Weighted Anderson clusters for a spin-½ Heisenberg strip with five sites, one square and one pendant spin per cell

Each cell n ∈ ℤ has spins aₙ, bₙ, cₙ, dₙ and fₙ of length ½ (ħ = 1), and

H = Σₙ [0.25 (aₙ·bₙ + bₙ·dₙ + dₙ·aₙ₊₁) + aₙ·cₙ + cₙ·dₙ + cₙ·fₙ].

Bound the ground-state energy per cell, e, by sharing each coupling among its copies in a finite cluster, equally and then optimally.

Gaps and percentage ranges come from the printed, rounded bounds, and the ranges are rounded outwards (lower ends down, upper ends up).

If the translates of K add up to H, then e is at least K's lowest level. All bounds are verified and rounded outwards. On the consecutive sites a₁, b₁, c₁, d₁, f₁, a₂ (written a₁…a₂), equal shares give

K = (1/4) (a₁·b₁ + b₁·d₁ + d₁·a₂) + a₁·c₁ + c₁·d₁ + c₁·f₁.

The sectors of K begin at −1.5813 for total spin 0 (5 multiplets), −1.465 for 1 (9), −1.102 for 2 (5) and 0.9375 for 3 (1). So e ≥ −1.582.

On a₁…c₂, equal shares give

K = (1/8) (a₁·b₁ + a₂·b₂) + (1/4) (b₁·d₁ + d₁·a₂) + (1/2) (a₁·c₁ + a₂·c₂) + c₁·d₁ + c₁·f₁.

The sectors of K begin at −1.630 for total spin 0 (14 multiplets), −1.6451 for 1 (28), −1.415 for 2 (20), −0.813 for 3 (7) and 0.9375 for 4 (1). So e ≥ −1.646.

The lowest multiplet has ⟨a₁·b₁⟩ = −0.45 and ⟨a₂·b₂⟩ = −0.14; ⟨a₁·c₁⟩ = −0.26 and ⟨a₂·c₂⟩ = −0.71. To first order, moving part of a positive coupling to a copy with a higher mean raises the level. Optimizing and rounding gives

K = 0.1 a₁·b₁ + 0.15 a₂·b₂ + 0.25 b₁·d₁ + 0.9 a₁·c₁ + 0.1 a₂·c₂ + c₁·d₁ + c₁·f₁ + 0.25 d₁·a₂.

The sectors of K begin at −1.498 for total spin 0, −1.536 for 1, −1.360 for 2, −1.030 for 3 and 0.9375 for 4. So e ≥ −1.536. This cluster's −1.535 in the table below uses the shares before rounding.

Matrix-product states of bond dimension χ give e ≤ −1.425 (χ = 2), −1.503 (χ = 4), −1.512 (χ = 8), −1.513 (χ = 16) and −1.514 (χ = 32 to 48). For 13 of the 35 clusters tried, picked by their results, the table has the lower bound with equal shares, that level's total spin, and the bound with optimized shares. A gap is the distance to −1.514 as a fraction of |e| ≈ 1.514.

cluster | spins | states | equal shares | total spin | gap | optimized | gap | time
a₁…a₂ | 6 | 64 | −1.582 | 0 | 4.5% | −1.582 | 4.5% | 0.02 s
a₁…b₂ | 7 | 128 | −1.555 | ½ | 2.7% | −1.553 | 2.6% | 0.03 s
a₁…c₂ | 8 | 256 | −1.646 | 1 | 8.7% | −1.535 | 1.4% | 0.07 s
b₁…d₂ | 8 | 256 | −1.875 | 0 | 24% | −1.863 | 23% | 0.05 s
c₁…f₂ | 8 | 256 | −1.666 | 0 | 10% | −1.562 | 3.2% | 0.06 s
d₁…a₃ | 8 | 256 | −1.545 | degenerate | 2.0% | −1.545 | 2.0% | 0.02 s
f₁…b₃ | 8 | 256 | −1.555 | degenerate | 2.7% | −1.553 | 2.6% | 0.03 s
a₁…d₂ | 9 | 512 | −1.672 | ½ | 10% | −1.534 | 1.3% | 0.1 s
a₁…f₂ | 10 | 1024 | −1.547 | 0 | 2.2% | −1.533 | 1.3% | 0.2 s
a₁…a₃ | 11 | 2048 | −1.539 | ½ | 1.7% | −1.527 | 0.86% | 0.3 s
d₁…f₃ | 12 | 4096 | −1.539 | degenerate | 1.7% | −1.527 | 0.86% | 0.4 s
a₁…c₃ | 13 | 8192 | −1.609 | ½ | 6.3% | −1.526 | 0.79% | 1 s
a₁…d₃ | 14 | 16384 | −1.619 | 0 | 6.9% | −1.526 | 0.79% | 2 s

So −1.526 ≤ e ≤ −1.514. The lower bound comes from the row a₁…d₃, whose shares are listed below. Optimized, a₁…c₂ already beats the −1.539 of eleven spins with equal shares. The cluster b₁…d₂, which cuts a₁·b₁, a₁·c₁ on the left and c₂·f₂, d₂·a₃ on the right, leaves an optimized gap of 0.349, which is 17 times the 0.021 of a₁…c₂, which cuts d₀·a₁ on the left and b₂·d₂, c₂·d₂, c₂·f₂ on the right. On a₁…a₃ optimizing gains 0.012. With the rest kept equal, reweighting aₙ·bₙ, bₙ·dₙ and dₙ·aₙ₊₁ alone recovers 81% of the unrounded gain; aₙ·cₙ, cₙ·dₙ and cₙ·fₙ alone, 4% (separate gains need not add up).

On a₁…d₃, the rounded shares below, listed from left to right, prove e ≥ −1.526. At the optimum, some state of the lowest level gives all copies of a term one mean. The means are uncertified.

term | copies' means at equal shares | new shares | common mean at the optimum | trial state
aₙ·bₙ | −0.55, −0.36, −0.47 | 0.03, 0.18, 0.04 | −0.443 | −0.443
bₙ·dₙ | −0.36, −0.52, −0.47 | 0.1, 0.14, 0.01 | −0.441 | −0.443
aₙ·cₙ | −0.32, −0.30, −0.47 | 0.21, 0.76, 0.03 | −0.391 | −0.390
cₙ·dₙ | −0.30, −0.31, −0.52 | 0.28, 0.72, 0 | −0.388 | −0.390
cₙ·fₙ | −0.58, −0.58 | 0.24, 0.76 | −0.460 | −0.458
dₙ·aₙ₊₁ | −0.42, −0.19 | 0.16, 0.09 | −0.261 | −0.223

The classical energy is −0.9375, so fluctuations deepen it by 61.4 to 62.8%. Linear spin-wave theory gives −1.4812, above [−1.526, −1.514].

With coupling J on aₙ·bₙ, bₙ·dₙ and dₙ·aₙ₊₁, the cluster a₁…c₂ has these rounded best shares. The upper bounds use χ ≤ 16.

J | equal-share bound | shares of aₙ·bₙ | aₙ·cₙ | e ≥ | e ≤
0.125 | −1.543 | 0.1, 0.025 | 0.9, 0.1 | −1.400 | −1.378
0.375 | −1.762 | 0.2, 0.175 | 0.8, 0.2 | −1.687 | −1.654
0.5 | −1.891 | 0.25, 0.25 | 0.75, 0.25 | −1.839 | −1.798
0.75 | −2.175 | 0.375, 0.375 | 0.75, 0.25 | −2.152 | −2.093